Ground-state phase diagram of the Ising model on the two-sublattice honeycomb lattice

The infinite two-sublattice honeycomb lattice consists of the integer points (x, y) with x − y ≡ 1 (type A) or 2 (type B) mod 3, with metric R² = x² + xy + y². Each site has a spin σ = ±1, and H = Σ J σᵢσⱼ − Σ h σᵢ, counting each pair once, with couplings labelled by symmetry class.

class | R² | example | pairs per site
1 | 1 | (1,0) to (0,1), A–B | 3/2
2′ | 3 | (2,0) to (0,1), B–B | 3/2

Bound the ground-state energy per site, E₀, for all real J₁, J₂′, h_A and h_B.

With spatial averages M = ⟨σ⟩ and C = ⟨σᵢσⱼ⟩, the energy per site is E = −(1/2)h_A M_A − (1/2)h_B M_B + (3/2)J₁C₁ + (3/2)J₂′C₂′. An inequality that holds in every state of a small cluster can be averaged over all the cluster's symmetry images. That makes it a linear constraint on these moments in any configuration, periodic or not. Below, a, b, c, … are the values on a cluster's sites, in order, and brackets give the classes of their pairs. A star marks the image under reversal of all spins.

On the pair a (1,0), b (0,1) [types AB; in class 1], L₁ = ⟨(1−a)(1−b)⟩ = 1 − M_A − M_B + C₁ ≥ 0.
On the sites of L₁, L₂ = ⟨(1−a)(1+b)⟩ = 1 − M_A + M_B − C₁ ≥ 0.
On (2,0), (0,1) [types BB; in class 2′], L₃ = ⟨(1−a)(1−b)⟩ = 1 − 2M_B + C₂′ ≥ 0.
On the triangle a (1,0), b (2,0), c (0,1) [types ABB; ab, ac in class 1; bc in 2′], ⟨(b+c−a)²⟩ = 3 − 4C₁ + 2C₂′ ≥ 1, as the sum is odd, so L₄ = 1 − 2C₁ + C₂′ ≥ 0.
On (1,−1), (2,0), (0,1) [types BBB; all pairs in class 2′], (a+b+c)² ≥ 1 gives L₅ = 1 + 3C₂′ ≥ 0.
On the sites of L₄, (a+b+c)² ≥ 1 gives L₆ = 1 + 2C₁ + C₂′ ≥ 0.
On the centred triangle a (1,−1), b (1,0), c (2,0), d (0,1) [types BABB; ab, bc, bd in 1; ac, ad, cd in 2′], ⟨(a+b+c+d−1)²⟩ = 5 − 2M_A − 6M_B + 6C₁ + 6C₂′ ≥ 1, so L₇ = 2 − M_A − 3M_B + 3C₁ + 3C₂′ ≥ 0.
On the sites of L₇, ⟨(a−b+c+d+1)²⟩ = 5 − 2M_A + 6M_B − 6C₁ + 6C₂′ ≥ 1, so L₈ = 2 − M_A + 3M_B − 3C₁ + 3C₂′ ≥ 0.

These and their starred images, with the obvious 1 − C₂′ ≥ 0, enclose a polytope with 8 vertices, listed here up to reversal. As E is linear, its least value at a vertex bounds E₀ from below.

vertex | k with Lₖ = 0 | M_A | M_B | C₁ | C₂′ | E
I | 1, 2, 2*, 3, 4, 8* | 1 | 1 | 1 | 1 | (3J₁ + 3J₂′ − h_A − h_B)/2
II | 1, 1*, 2, 3*, 6, 7* | 1 | −1 | −1 | 1 | (3J₂′ + h_B − 3J₁ − h_A)/2
III | 1, 2, 3, 4, 5, 7, 8, 8* | 1 | 1/3 | 1/3 | −1/3 | (3J₁ − 3J₂′ − 3h_A − h_B)/6
IV | 1, 2, 3*, 5, 6, 7, 7*, 8 | 1 | −1/3 | −1/3 | −1/3 | (h_B − 3J₁ − 3J₂′ − 3h_A)/6

Periodic structures realize these:
I: σ = +1 everywhere.
II: σ = +1 on type A and σ = −1 on type B.
III: σ = −1 only at (0,1), with periods (3,0), (0,3) (6-site √3×√3 cell).
IV: σ = −1 only at (2,0), (0,1), with periods (3,0), (0,3) (6-site √3×√3 cell).

As all 8 are realized, the bound is always exact. A realized vertex is a ground state wherever no adjacent vertex (in brackets) is lower, for example:
II: 3J₁ ≥ h_B (I), 3J₁ + h_A ≥ 0 (I*), h_A ≥ h_B (II*), 6J₁ + 3h_A ≥ 6J₂′ + h_B (III*), 3J₁ ≥ 6J₂′ + h_B (IV), 3J₁ + 3h_A ≥ 6J₂′ + 2h_B (IV*).
III: 3J₁ + 6J₂′ ≥ h_B (I), 3J₁ + 6J₂′ + 3h_A + 2h_B ≥ 0 (I*), 6J₂′ + 3h_A ≥ 6J₁ + h_B (II*), 3h_A + h_B ≥ 0 (III*), h_B ≥ 3J₁ (IV), h_A ≥ J₁ (IV*).
IV: 6J₁ + 6J₂′ + 3h_A + h_B ≥ 0 (I*), 6J₂′ + h_B ≥ 3J₁ (II), 6J₂′ + 3h_A ≥ 3J₁ + 2h_B (II*), 3J₁ ≥ h_B (III), J₁ + h_A ≥ 0 (III*), 3h_A ≥ h_B (IV*).

The last table starts from the box in which each moment has its own range, and admits the Lₖ by cluster size. It counts the region's vertices and those that a structure realizes. The searches whose results were kept took under 0.01 s, with candidate clusters and inequalities already listed.

inequalities | vertices | realized | relative volume
none | 16 | 4 | 6.75
up to 2 sites | 8 | 4 | 1.41
up to 3 sites | 12 | 8 | 1.06
up to 4 sites | 8 | 8 | 1.00